Lowest energy at 3/2 flux quanta per cell in a rectangular lattice with plane group pm

A spinless charge in the infinite plane has H = (−i∇ − A)² + V, with

V = −0.1 C₁ − 0.1 C₂ − 0.1 C₃
C₁ = cos x
C₂ = sin y
C₃ = cos x cos y

The coordinates are the phases bᵢ·r of the cell's reciprocal basis, so ∇² = ∂x² + 1.5∂y², with energies in units of ħ²b₁²/2m. Reciprocal vectors G = (h, j) have integer entries, and |G|² = h² + 1.5j². Lengths are in units of 1/b₁. The field B = curl A is uniform, and B times the cell's area is 2π × 3/2. Bound the bottom E₀ of the spectrum.

Bounds are rounded outwards (lower ones down, upper ones up) unless marked ≈, and the factors exp(−X/2) and √(1 − exp(−X)) below are rounded up. Percentages come from the printed numbers.

The cell's area is 4π²/√1.5, so B ≈ 0.2923863, and without V the Landau levels are (2n + 1)B. Term by term V ≥ −(0.1×1 + 0.1×1 + 0.1×1) = −0.3, and subdividing the cell proves V ≥ v = −0.242. Hence E₀ ≥ B + v ≥ 0.0503. By the diamagnetic inequality, E₀ is also at least its value with no field, which plane waves put above −0.0094. To mix the two, let K = (−i∇ − A)² ≥ B and write H = 0.8K + (0.2K + V). The bracket is at least the bottom of −0.2∇² + V, which plane waves put above −0.0445. So E₀ ≥ 0.8B − 0.0445 ≥ 0.1894, better than either.

Let P project on the lowest Landau level. It turns a wave exp(iG·r) into exp(−X/2) times a unitary, with X = |G|²/2B. These are the waves of V and V²:

wave | G² | sum of coefficients' sizes ≤ | X | exp(−X/2) ≤
C₁ | 1 | 1 | 1.71 | 0.426
C₂ | 1.5 | 1 | 2.565 | 0.278
C₃ | 2.5 | 1 | 4.28 | 0.118
C₄ = cos y | 1.5 | 1 | 2.565 | 0.278
C₅ = cos x sin y | 2.5 | 1 | 4.28 | 0.118
C₆ = cos 2x | 4 | 1 | 6.84 | 0.033
C₇ = cos 2x cos y | 5.5 | 1 | 9.41 | 0.010
C₈ = cos 2y | 6 | 1 | 10.3 | 0.006
C₉ = cos x sin 2y | 7 | 1 | 12.0 | 0.003
C₁₀ = cos 2x cos 2y | 10 | 1 | 17.1 | 0.001

So ‖PVP‖ ≤ 0.1×0.426 + 0.1×0.278 + 0.1×0.118 = 0.0822. Each wave leaks out of the level with amplitude √(1 − exp(−X)), so the squared coupling to higher levels is at most (0.1×0.906 + 0.1×0.961 + 0.1×0.994)² ≤ 0.0819. It's also at most ‖PV²P‖, and
V² = 0.0125 + 0.01 C₄ + 0.02 C₅ + 0.0075 C₆ + 0.01 C₇ − 0.0025 C₈ + 0.01 C₉ + 0.0025 C₁₀
makes that at most 0.0125 + 0.01×0.278 + 0.02×0.118 + 0.0075×0.033 + 0.01×0.01 + 0.0025×0.006 + 0.01×0.003 + 0.0025×0.001 ≤ 0.0181. The two blocks of H are at least B − 0.0822 ≥ 0.21018 and 3B + v ≥ 0.63515. The 2×2 matrix with that diagonal and squared coupling 0.0181 gives E₀ ≥ 0.1711, which is no improvement. From above, the level's Gaussian state damps each wave by exp(−X). Centred at (0, 1/2)π, where C₁ ≈ 1.00, C₂ ≈ 1.00 and C₃ ≈ 0, it gives E₀ ≤ 0.2667.

The unitaries for (1, 0) and (0, 1) commute up to exp(±2πi × 2/3), so they reduce to 3×3 clock and shift matrices, times phases exp(iθ₁) and exp(iθ₂). Now let P keep N levels. At each θ, Ritz's method gives an upper bound. Any E < (2N + 1)B + v is a lower one if no eigenvalue falls below it on subtracting [PV²P − (PVP)²]/[(2N + 1)B + v − E] (Schur). The best state's energy is stationary in θ, so a grid of half-spacing δ misses it by at most ½Σ|V(G)|(|h| + |j|)²δ² ≈ 0.300δ², an allowance that the lower bounds include.

N | (2N + 1)B + v | E₀ ≥ | E₀ ≤ | width/(B − E₀) | allowance for θ | time
1 | 0.64 | 0.2189 | 0.2427 | 43% | 0.00011 | 0.5 s
2 | 1.22 | 0.2326 | 0.2425 | 18% | 0.00011 | 0.5 s
4 | 2.39 | 0.2362 | 0.2381 | 3.4% | 1.3×10⁻⁵ | 0.7 s
8 | 4.73 | 0.236593 | 0.236678 | 0.15% | 1.3×10⁻⁵ | 1.2 s
20 | 11.75 | 0.236599 | 0.236612 | 0.023% | 1.3×10⁻⁵ | 2.8 s

So 0.236599 ≤ E₀ ≤ 0.236612, and the lattice lowers the energy by between 0.055774 and 0.055788. The lowest level's upper bound alone finds 89% of the proved 0.055774. At other fields:

flux quanta | B | E₀ | B − E₀
0 | 0 | [−0.0094, −0.0093] | [0.0093, 0.0094]
1 | 0.19492 | [0.1463, 0.1465] | [0.0484, 0.0487]
3/2 | 0.2923863 | [0.236599, 0.236612] | [0.055774, 0.055788]
4 | 0.779697 | [0.6751, 0.6753] | [0.1043, 0.1046]